Bottom of the lowest band, from local energies, in a rhombohedral lattice with space group R32

A particle in the infinite continuum has H = −∇² + V, where

V = 1.5 C₁ + 1.5 C₂
C₁ = cos(x + z) + cos(y − z) + cos(x − y − z)
C₂ = sin(2x − y) − sin(x − 2y) − sin(x + y)

The coordinates are the phases bᵢ·r of the conventional cell's reciprocal basis, so ∇² = ∂x² + ∂x∂y + ∂y² + 0.25∂z², with energies in units of ħ²b₁²/2m. Reciprocal vectors G = (h, j, l) have integer entries with j + l − h divisible by 3, and |G|² = h² + hj + j² + 0.25l². Bound the least energy E₀, which is measured from V's mean.

Bounds are rounded outwards (lower ones down, upper ones up). Percentages come from the printed numbers.

Term by term V ≥ −(1.5×3 + 1.5×3) = −9, and subdividing the cell proves V ≥ v = −4.51. To improve on E₀ ≥ −4.51, write H = (∇ + ∇S)†·(∇ + ∇S) + ε, with S real and periodic. Here ε = V + ∇²S − |∇S|² is the local energy of exp(−S). The first term is nonnegative and annihilates exp(−S), so min ε ≤ E₀ ≤ max ε (Barta).

Build S from C₁ and C₂. Each symmetrized wave C below has −∇²C = tC, so its coefficient in ∇Cᵢ·∇Cⱼ is that in CᵢCⱼ times (tᵢ + tⱼ − t)/2.

wave | t | size at most
C₁ | 1.25 | 3
C₂ | 3 | 3
C₃ = cos(x − 2z) + cos(y + 2z) + cos(x − y + 2z) | 2 | 3
C₄ = cos(2x − y) + cos(x − 2y) + cos(x + y) | 3 | 3
C₅ = cos(2x + 2z) + cos(2y − 2z) + cos(2x − 2y − 2z) | 5 | 3
C₆ = sin(3x − 2y − z) + sin(3x − y + z) − sin(2x − 3y − z) − sin(2x + y + z) − sin(x − 3y + z) − sin(x + 2y − z) | 7.25 | 6
C₇ = cos 3x + cos 3y + cos(3x − 3y) | 9 | 3
C₈ = cos(4x − 2y) + cos(2x − 4y) + cos(2x + 2y) | 12 | 3

C₁² = 3/2 + C₃ + C₄ + (1/2) C₅, so |∇C₁|² = 15/8 + (1/4) C₃ − (1/4) C₄ − (5/8) C₅
C₁C₂ = (1/2) C₆, so ∇C₁·∇C₂ = −(3/4) C₆
C₂² = 3/2 − C₄ + C₇ − (1/2) C₈, so |∇C₂|² = 9/2 − (3/2) C₄ − (3/2) C₇ + (3/2) C₈

For S = s₁C₁ + s₂C₂, ε has mean −1.875 s₁² − 4.5 s₂², and its terms include C₁ times 1.5 − 1.25 s₁ and C₂ times 1.5 − 3 s₂.

The coefficients 1.2 and 0.5 would make ∇²S cancel V. Tuned for a term-by-term estimate, S = 0.19 C₁ + 0.2 C₂ gives
ε = −0.2476875 + 1.2625 C₁ + 0.9 C₂ − 0.009025 C₃ + 0.069025 C₄ + 0.0225625 C₅ + 0.057 C₆ + 0.06 C₇ − 0.06 C₈.
The waves add up to at most 7.492 in size, so E₀ ≥ −7.74, which is no better than v.

Tuned for the true minimum, S = 0.49 C₁ + 0.25 C₂ gives
ε = −0.7314375 + 0.8875 C₁ + 0.75 C₂ − 0.060025 C₃ + 0.153775 C₄ + 0.1500625 C₅ + 0.18375 C₆ + 0.09375 C₇ − 0.09375 C₈.
At (0, 0, π), ε ≈ −2.66, and subdivision proves −2.67 ≤ ε ≤ 2.7 everywhere.

Since min ε is concave in S, it can be maximized numerically, and then proved by subdivision. The listed waves join S in order of their terms' sizes in the last ε above. The shortfall is measured from the upper end of −2.1845 ≤ E₀ ≤ −2.1844, which Ritz's method and a Schur complement give in 583 fully symmetric functions (the ground state is positive, so it has that symmetry).

waves in S | rounded coefficients of C₁, C₂ | E₀ ≥ | relative shortfall | time
C₁ and C₂ | 0.49, 0.25 | −2.67 | 22% | 0.2 s
+ C₄, C₆ | 0.51, 0.26 | −2.66 | 22% | 0.7 s
+ C₃, C₅, C₇, C₈ | 0.61, 0.32 | −2.36 | 8.0% | 0.6 s
+ 8 more from the previous row's ε | 0.59, 0.32 | −2.30 | 5.3% | 0.8 s
+ 16 more from the previous row's ε | 0.65, 0.36 | −2.229 | 2.0% | 1.3 s

The dual of the first row minimizes the energy over densities subject only to the uncertainty relation ⟨−∇²⟩ ≥ (25/64) ⟨C₁⟩²/⟨15/8 + (1/4) C₃ − (1/4) C₄ − (5/8) C₅⟩ and those for other mixtures of C₁ and C₂. These means are uncertified:

mean of | relaxed density | ground state
C₁ | −1.7 | −1.6
C₂ | −0.54 | −0.46
−∇² | 0.74 | 0.95

Second-order perturbation theory gives −1.5²×(3/2)/1.25 − 1.5²×(3/2)/3 ≈ −3.825, which is provably too low, by about 75% of |E₀|.